Ten spin-polarized electrons on Haldane's sphere at 2l = 21 with V₃ repulsion

N = 10 spin-polarized electrons share the 22 orbitals of one Landau level on a sphere, a finite shell with l = 21/2. That is the value 2l = (5/2) N − 4 of Jain's ν = 2/5 state. With n_m the number of pairs of angular momentum 2l − m (m odd), and Haldane's pseudopotentials V_m as coefficients,
H = n₃.
Bound the ground-state energy E.

Bounds are rounded outwards (lower ones down, upper ones up). Gaps come from the printed numbers.

The 11 numbers n_m ≥ 0 sum to 45. Spread evenly over the pair states they give 7.21, the mean energy of all 646,646 states. The occupations 1100000000011111111000 of the L_z orbitals give E ≤ 4.45. An unrestricted determinant (90 ms) gives E ≤ 4.27. The best vector in 16,660 occupation states (1 s) gives E ≤ 3.14. Gaps to the best upper bound are given as shares of the 4.07 gained below that mean.

Minimizing ⟨H⟩ over mean n_m, under conditions that every state obeys, bounds E from below. The rank-k density multipole has the square G_k = 10 + 2 Σ R_k(m) n_m ≥ 0, where the 6j symbol in R_k(m) = 22(−1)^m{21/2 21/2 21−m; 21/2 21/2 k} makes it a polynomial in x = (21 − m)(22 − m)/241.5 − 1: R₁ = x, R₂ = (483 x² + 2 x − 161)/320.
The G_k with k ≤ 12 leave the bound at the trivial 0. So does the full linear program, which leaves a gap of 77%.

For cubic O, O†O + OO† has no three-body part, so it constrains the n_m too. Its positivity for O = a†a†a† (T1: 27 blocks up to 4×4, 40 ms) gives 1.36 (gap 44%). Adding O = a†a†a (T2: 31 blocks up to 11×11, 0.1 s) gives 2.11 (gap 25%). In all, 2.11 ≤ E ≤ 3.14, with the lower bound from the run with T2, whose own certificate isn't printed.

The mean n_m for m ≤ 19 at each optimum, and the structure factor from all the unrounded n_m (uncertified):
m | x | spread evenly | linear program | + T1, T2 | best trial
1 | 0.74 | 7.99 | 8.13 | 7.11 | 7.18
3 | 0.42 | 7.21 | 0 | 2.11 | 3.14
5 | 0.13 | 6.43 | 9.09 | 10.41 | 9.25
7 | −0.13 | 5.65 | 6.93 | 4.76 | 4.98
9 | −0.35 | 4.87 | 10.14 | 7.82 | 7.34
11 | −0.54 | 4.09 | 4.71 | 5.25 | 4.80
13 | −0.70 | 3.31 | 0 | 2.61 | 3.11
15 | −0.83 | 2.53 | 5.13 | 2.60 | 2.80
17 | −0.92 | 1.75 | 0 | 1.66 | 1.49
19 | −0.98 | 0.97 | 0.88 | 0.59 | 0.72
G_k/10 for k = 1, …, 12, linear program: 0, 0, 1.69, 1.05, 0, 0, 0.58, 0.32, 1.09, 1.65, 0.49, 0.72.
+ T1, T2: 0.01, 0.12, 1.28, 0.89, 0.51, 0.33, 0.29, 0.43, 1.26, 1.25, 0.67, 0.40.
Best trial: 0.03, 0.27, 1.14, 0.80, 0.52, 0.39, 0.36, 0.51, 1.03, 1.16, 0.65, 0.44.

With the same H and other fluxes:
2l | E ≥ | E ≤
19 | 3.18 | 4.11
20 | 2.60 | 3.46
21 | 2.11 | 3.14
22 | 1.64 | 2.74
The cusp E(20) + E(22) − 2E(21) lies between −2.04 and 1.98, which leaves its sign open.